Temple and Schur bounds for Ni₃Cr₂ as a square pyramid

Sites 1, 3 are Cr³⁺ (s = 3/2); sites 2, 4, 5 are Ni²⁺ (s = 1). H = Σ J Sᵢ·Sⱼ over 8 bonds (model values, cm⁻¹):
J = 20 on 2–5, 4–5
J = 8 on 1–2, 1–4, 2–3, 3–4
J = −4 on 1–5, 3–5
Bound E(S), the lowest energy of total spin S, and find the ground state's spin.

Bounds are rounded outwards (lower ones down, upper ones up), and the squared elements w and the terms of Schur's sum are rounded up. Errors and differences come from the printed numbers.

With S(…) summing spins, H is H₀ = −4 S(1,3)·S₅ + 8 S(1,3,5)·S(2,4) plus V = 12 S₂·S₅ + 12 S₄·S₅. If S(1,3), S(1,3,5) and S(2,4) have spins a, b and c, H₀ has Kambe's levels ε = 2 a(a+1) − 6 b(b+1) − 4 c(c+1) + 4 S(S+1) + 4. Piece by piece,
  12 S₅·S(2,4) ≥ −12×1×(2 + 1) = −36
So V ≥ −36.

By Weyl, a sector's nth level is at least its nth ε − 36; ρ is this bound for n = 2. Its first Kambe state has ⟨H⟩ = η ≥ E, where each bond of V adds J × projection factors × the dot product of the groups it joins. V's squared elements w to other states follow from 6j symbols, and only nonzero ones are listed. Temple gives E ≥ η − Σw/(ρ − η) if η < ρ. The Schur complement gives E ≥ L if L < ρ and Σ w/(ε − 36 − L) ≤ η − L.

S = 2, 21 multiplets: (a, b, c) = (3, 4, 2) at ε = −92, (2, 3, 2) at −56, (3, 3, 2) at −44, (2, 3, 1) at −40, …
  η = −92 + 12×(1/2)×(1/4)×(−10) + 12×(1/2)×(1/4)×(−10) = −122, and ρ = −92.
  To (3, 3, 2) at −44: w = (12 + 12)²×27/112 < 138.9
  Temple: E ≥ −122 − 138.9/30 ≥ −126.63.
  Schur: L = −125.09 works, as 138.9/45.09 ≤ 3.081 ≤ 3.09.

S = 1, 18 multiplets: (a, b, c) = (2, 3, 2) at ε = −72, (3, 3, 2) at −60, (1, 2, 2) at −44, (2, 2, 2) at −36, …
  η = −72 + 12×(1/2)×(1/3)×(−8) + 12×(1/2)×(1/3)×(−8) = −104, and ρ = −96.
  To (2, 2, 2) at −36: w = (12 + 12)²×7/45 = 89.6
  Temple: E ≥ −104 − 89.6/8 ≥ −115.20, worse than Weyl's −108.
  Schur: L = −106.6 works, as 89.6/34.6 ≤ 2.59 ≤ 2.6.

S = 3, 17 multiplets: (a, b, c) = (3, 4, 2) at ε = −68, (3, 4, 1) at −52, (2, 3, 2) at −32, (3, 3, 2) at −20, …
  η = −68 + 12×(1/2)×(1/4)×(−7) + 12×(1/2)×(1/4)×(−7) = −89, and ρ = −88.
  To (3, 3, 2) at −20: w = (12 + 12)²×225/448 < 289.3
  Temple: E ≥ −89 − 289.3/1 ≥ −378.30, worse than Weyl's −104.
  Schur: L = −96.2 works, as 289.3/40.2 ≤ 7.197 ≤ 7.2.

Diagonalization certifies −123.94552 ≤ E(2) ≤ −123.94551. Errors from that upper end, relative to η − E ≈ −122 + 123.94551 = 1.94551, with Schur and Ritz keeping the lowest Kambe states exactly:
  Weyl: ≥ −128 (208%)
  Temple: ≥ −126.63 (138%)
  1 to 2 states: ≥ −125.09 (59%), ≤ −122 (100%)
  3 to 6 states: ≥ −123.988 (2.2%), ≤ −123.879 (3.4%)
  10 states: ≥ −123.94552 (<0.01%), ≤ −123.94551 (<0.01%)
Second-order perturbation theory, −122 − 138.9/48 ≈ −124.89, is too low by 49% of η − E.

For other spins Weyl gives E(0) ≥ −88 from (1, 2, 2), E(4) ≥ −72 from (3, 4, 2), E(5) ≥ −32 from (3, 4, 2), and no less for the rest. So S = 2 is lowest, by between −106.6 + 123.94551 = 17.34551 and −104 + 123.94552 = 19.94552 cm⁻¹.